The order of the low levels of He₅H⁹⁺ (regular octahedron, R = 1.25 bohr)

Two electrons move in the continuum around fixed nuclei: He(1) and He(2) are the poles of a regular octahedron with every edge R, and He(3), He(4), He(5) and H go round its equator, where R = 1.25. In atomic units Ĥ = h₁ + h₂ + 1/r₁₂, with h = −∇²/2 − 2/r_He(1) − 2/r_He(2) − 2/r_He(3) − 2/r_He(4) − 2/r_He(5) − 1/r_H. Energies omit the nuclear repulsion, 4·2/1.25 + 8·4/1.25 + 2/1.7678 + 2·4/1.7678 ≈ 37.657. The point group is C4v, with He(1) at (0, −0.88, −0.08), He(4) at (0, 0, 0.80) and H at (0, 0, −0.96) and the others placed by symmetry. Levels are numbered 1¹A₁, 2¹A₁, … in each sector. How much of their order can be proved?

Bounds are rounded outwards (lower ones down, upper ones up). Gaps come from the printed numbers.

The states of h below −2.97 are counted by the eigenvalues above 1 of its Birman–Schwinger kernel. Expanding that in 1710 Sturmians, with a bound on the rest, shows that eigenvalue number 27 is at most 0.948, so there are only 26: 8×a₁ + 6×e + 3×b₁ + 3×b₂. Gaussian orbitals |i⟩ approximate those, and a₁ + e + b₂ more allow for correlation. Bounds on their residuals prove h ≥ Σ eᵢ|i⟩⟨i| − 2.97(1 − P), where P projects on all 30. These are the main ones used below, with their radius about the centre of charge, their mean inverse distance from each kind of centre (which shows where they sit) and their e:

orbital | √⟨r²⟩ | ⟨1/r_He(1)⟩ | ⟨1/r_He(4)⟩ | ⟨1/r_H⟩ | e
1a₁ | 0.830 | 1.11 | 1.27 | 0.90 | −10.317
1e | 1.03 | 1.17 | 0.85 | 0.81 | −8.343
2a₁ | 1.03 | 0.87 | 1.85 | 0.95 | −7.984
1b₁ | 1.16 | 1.21 | 0.76 | 0.74 | −6.815
3a₁ | 1.2 | 0.88 | 0.93 | 1.38 | −6.118
4a₁ | 1.5 | 0.75 | 0.84 | 0.80 | −5.571

Without repulsion a configuration has its bare energy, the sum of its e. A state with an electron outside P is only known to lie above −10.317 − 2.97 = −13.287, a ceiling on every bound from these orbitals. Bazley's projection restores part of the repulsion: by Cauchy–Schwarz, 1/r₁₂ is at least the operator that is (Q r₁₂ Q)⁻¹ on a set Q of configurations and 0 elsewhere, so that replacement lowers every level. Here Q holds all 900 products, and the true Ĥ in the same space gives upper bounds (39 s). Each gap is relative to the level's distance below the one-electron ion at −10.316.

level | leading configuration (uncertified) | its bare energy | lower | upper | gap
1¹A₁ | (1a₁)² 98% | −10.317 − 10.317 = −20.634 | −19.578 | −19.521 | 0.62%
1³E | 1a₁ 1e over 99% | −10.317 − 8.343 = −18.660 | −17.903 | −17.880 | 0.30%
1¹E | 1a₁ 1e 98% | −10.317 − 8.343 = −18.660 | −17.589 | −17.487 | 1.4%
1³A₁ | 1a₁ 2a₁ over 99% | −10.317 − 7.984 = −18.301 | −17.519 | −17.491 | 0.39%
2¹A₁ | 1a₁ 2a₁ 97% | −10.317 − 7.984 = −18.301 | −17.237 | −17.133 | 1.5%
1¹B₁ | 1a₁ 1b₁ 76% | −10.317 − 6.815 = −17.132 | −16.382 | −16.346 | 0.60%
1³B₁ | 1a₁ 1b₁ over 99% | −10.317 − 6.815 = −17.132 | −16.359 | −16.313 | 0.77%
1³A₂ | (1e)² over 99% | −8.343 − 8.343 = −16.686 | −15.915 | −15.882 | 0.59%
1¹B₂ | (1e)² 96% | −8.343 − 8.343 = −16.686 | −15.902 | −15.864 | 0.68%
3¹A₁ | (1e)² 48% | −8.343 − 8.343 = −16.686 | −15.829 | −15.774 | 1.0%
2³A₁ | 1a₁ 3a₁ over 99% | −10.317 − 6.118 = −16.435 | −15.695 | −15.647 | 0.90%
2¹B₁ | (1e)² 74% | −8.343 − 8.343 = −16.686 | −15.632 | −15.458 | 3.4%
2³E | 1e 2a₁ over 99% | −8.343 − 7.984 = −16.327 | −15.567 | −15.533 | 0.65%
4¹A₁ | (1e)² 48% | −8.343 − 8.343 = −16.686 | −15.536 | −15.406 | 2.6%
2¹E | 1e 2a₁ 93% | −8.343 − 7.984 = −16.327 | −15.530 | −15.488 | 0.81%
3³A₁ | 1a₁ 4a₁ 99% | −10.317 − 5.571 = −15.888 | −15.213 | −15.184 | 0.60%
5¹A₁ | 1a₁ 4a₁ 88% | −10.317 − 5.571 = −15.888 | −15.125 | −15.027 | 2.1%

The same calculation puts every other level at −14.939 or above, so exactly 8·1 + 2·2 + 5·3 + 2·6 = 39 states lie lower, counting each level's spin and spatial degeneracy. The proved order is 1¹A₁ < 1³E < {1¹E, 1³A₁} < 2¹A₁ < {1¹B₁, 1³B₁} < {1³A₂, 1¹B₂} < 3¹A₁ < 2³A₁ < {2¹B₁, 2³E, 4¹A₁, 2¹E} < 3³A₁ < 5¹A₁, with chains of overlapping enclosures in braces. Within braces, 2³E lies below 2¹E. Repulsion puts 2³A₁ below 2¹B₁, although 1a₁ 3a₁ starts 0.251 above (1e)².

Separate Temple–Lehmann bounds with correlated Gaussians narrow 1¹A₁ to [−19.527897, −19.527783], 1³E to [−17.8826823, −17.8826029] and 1³A₁ to [−17.494582, −17.494141].

Where one configuration makes up at least half of both a triplet and a singlet of the same symmetry, the best of these enclosures test Hund's rule. The means are those of the pure configuration in each spin:

configuration | levels | ⟨r₁₂⟩ | ⟨1/r₁₂⟩ | singlet − triplet | lower level
1a₁ 1e | 1³E, 1¹E | 1.42, 1.04 | 0.792, 1.24 | [0.2936029, 0.3956823] | triplet
1a₁ 2a₁ | 1³A₁, 2¹A₁ | 1.38, 1.05 | 0.820, 1.25 | [0.257141, 0.361582] | triplet
1a₁ 1b₁ | 1³B₁, 1¹B₁ | 1.36, 1.31 | 0.828, 1.03 | [−0.069, 0.013] | undecided
1e 2a₁ | 2³E, 2¹E | 1.41, 1.35 | 0.804, 0.914 | [0.003, 0.079] | triplet
1a₁ 4a₁ | 3³A₁, 5¹A₁ | 1.60, 1.53 | 0.723, 0.925 | [0.059, 0.186] | triplet